Casimir bounds for spins 1/2 on a 9-site fragment of the triangular lattice

All 9 sites have spin s = 1/2. H = Σ J Sᵢ·Sⱼ over 12 bonds:
J = 1 on 1–2, 1–3, 2–3, 2–4, 3–4, 3–5, 5–6, 6–7, 6–8, 6–9, 7–9, 8–9
Bound E₀, the lowest of its 512 energies, by splitting H into solvable pieces.

Bounds are rounded outwards (lower ones down, upper ones up). Gaps, the slack and its shares come from the printed numbers.

If H is a sum of pieces, E₀ is at least the sum of their lowest eigenvalues. S(A) sums the spins on the sites A, so S(A)² = Σ s(s+1) + 2Σ Sᵢ·Sⱼ. Two such spins of sizes a and b, coupled to c (written a ⊗ b → c), have S(A)·S(B) = [c(c+1) − a(a+1) − b(b+1)]/2. Images are under the 8 symmetries generated by (7 8), (1 4) and (1 7)(2 9)(3 6)(4 8).

Minimizing each bond, E₀ ≥ −12×(1/2)×(1/2 + 1) = −9. That would need S₃·S(1,2,4,5) = −4×0.75 = −3, below its minimum −1.5.

A star is a site with some of its neighbours. A linear program shares the couplings among stars:
  S₃·S(1,2,4,5) ≥ −(1/2)×(2 + 1) = −1.5; likewise S₆·S(5,7,8,9)
  S₂·S(1,4) ≥ −(1/2)×(1 + 1) = −1; likewise S₉·S(7,8)
So E₀ ≥ −2×1.5 − 2×1 = −5. No weights do better: ⟨Sᵢ·Sⱼ⟩ = −0.5 on 1–2, 2–4, 3–5, 5–6, 7–9, 8–9; −0.375 on 1–3, 3–4, 6–7, 6–8; −0.25 on 2–3, 6–9 obeys all such inequalities at this energy. But it makes S(1,2,3)² = 2.25 + 2×(−0.5 − 0.375 − 0.25) = 0, below its minimum 0.75.

Adding triangles:
  0.5 S₃·S(1,4,5) ≥ −0.5×(1/2)×(3/2 + 1) = −0.625; likewise S₆·S(5,7,8)
  0.25 S(1,2,3)² ≥ 0.25×(1/2)×(3/2) = 0.1875; likewise S(2,3,4)², S(6,7,9)² and S(6,8,9)²
  0.5 S₂·S(1,4) ≥ −0.5×(1/2)×(1 + 1) = −0.5; likewise S₉·S(7,8)
  0.5 S₅·S(3,6) ≥ −0.5×(1/2)×(1 + 1) = −0.5
Pairs in several pieces get their full J: 2×0.5 = 1 on 1–2, 1–3, 2–3, 3–5 (and pairs equivalent by symmetry). Subtract the squares' s(s+1) terms, 3×0.75 = 2.25. So E₀ ≥ −2×0.625 + 4×0.1875 − 2×0.5 − 0.5 − 2.25 = −4.25. Bicliques such as S(1,4)·S(2,3) gain nothing.

S(A)², S(B)² and S(A)·S(B) commute, so mixed pieces are solvable too, bonded or not:
  S₃·S(1,2,4,5) + 0.2 S(1,2,4,5)² is least at 1/2 ⊗ 1 → 1/2: (−1) + 0.2×2 = −0.6 [2 images]
  −0.4 S₅·S(1,2,4) + 0.3 S(1,2,4)² is least at 1/2 ⊗ 1/2 → 1: −0.4×0.25 + 0.3×0.75 = 0.125 [2 images]
  −S₁·S₄ ≥ −(1/2)×(1/2) = −0.25; likewise S₇·S₈
Pairs in several pieces get their full J: 0.6 + 0.4 = 1 on 1–2; 0.6 + 0.4 − 1 = 0 on 1–4; 0.4 − 0.4 = 0 on 1–5, 2–5 (and pairs equivalent by symmetry). Subtract the squares' s(s+1) terms, 3.4×0.75 = 2.55. So E₀ ≥ −2×0.6 + 2×0.125 − 2×0.25 − 2.55 = −4.

Any state's mean energy bounds E₀ from above. A collinear state with 2, 3, 6, 9 down frustrates 2–3, 6–9 and gives −10×0.25 + 2×0.25 = −2. In a coupled state Sᵢ acts as gᵢS(A) (projection theorem), with g = 1 at first. Joining A to B adds the energy K times the product S(A)·S(B), where K = Σ J gᵢgⱼ over the bonds between them:
  Align S(1,4) to 1: g = 1/2.
  Align S(7,8) to 1: g = 1/2.
  S(1,4) with S₂, 1 ⊗ 1/2 → 1/2: product (0.75 − 2 − 0.75)/2 = −1, K = 2×1×(1/2) = 1, energy −1; g scales by (2 − 1)/0.75 = 4/3 and −1/3.
  S(1,2,4) with S₅, 1/2 ⊗ 1/2 → 1: product (2 − 0.75 − 0.75)/2 = 0.25, K = 0, energy 0; g scales by 1/2 and 1/2.
  S(1,2,4,5) with S₃, 1 ⊗ 1/2 → 1/2: product (0.75 − 2 − 0.75)/2 = −1, K = 2×1×(1/3) + 1×(−1/6) + 1×(1/2) = 1, energy −1; g scales by (2 − 1)/0.75 = 4/3 and −1/3.
  S(7,8) with S₉, 1 ⊗ 1/2 → 1/2: product (0.75 − 2 − 0.75)/2 = −1, K = 2×1×(1/2) = 1, energy −1; g scales by (2 − 1)/0.75 = 4/3 and −1/3.
  S(1…5) with S(7,8,9), 1/2 ⊗ 1/2 → 1: product (2 − 0.75 − 0.75)/2 = 0.25, K = 0, energy 0; g scales by 1/2 and 1/2.
  S(1…5,7,8,9) with S₆, 1 ⊗ 1/2 → 1/2: product (0.75 − 2 − 0.75)/2 = −1, K = 3×1×(1/3) + 1×(−1/6) = 5/6, energy −5/6.
So E₀ ≤ −3×1 − 5/6 = −23/6, with S = 1/2.

method | certified E₀ | relative gap to −3.92788
12 bonds | ≥ −9.0000 | 129%
+ 35 stars | ≥ −5.0000 | 27%
+ 4 triangles | ≥ −4.2500 | 8.2%
+ 2 bicliques | ≥ −4.2500 | 8.2%
6 pieces as above | ≥ −4.0000 | 1.8%
SDP, ⟨O†O⟩ ≥ 0 for O linear in the spins (13 moments, <0.1 s) | ≥ −6.0001 | 53%
SDP, O quadratic (102 moments, <0.1 s) | ≥ −3.92791 | <0.001%
collinear | ≤ −2.0000 | 49%
coupled | ≤ −3.8333 | 2.4%
diagonalization (blocks ≤ 48, <0.1 s) | −3.92789 to −3.92788 | 0

Uncertified ⟨Sᵢ·Sⱼ⟩, averaged over images, in the ground state (coupled state in brackets): −0.500 (−0.500) on 1–2, −0.387 (−0.333) on 1–3, 0.193 (0.167) on 2–3, −0.384 (−0.417) on 3–5. The last split's slack, −3.92788 + 4 = 0.07212, divides among its pieces by how far their means in that state (from unrounded correlations) exceed their minima:
piece | mean | minimum | share with images
S₃·S(1,2,4,5) + 0.2 S(1,2,4,5)² | −0.5756 | −0.6 | 68%
−0.4 S₅·S(1,2,4) + 0.3 S(1,2,4)² | 0.1367 | 0.125 | 32%
−S₁·S₄ | −0.25 | −0.25 | 0%

Diagonalization finds S = 1/2 for the ground state. It puts other total spins, led by 3/2, above −2.9409, so at least 0.98698 higher.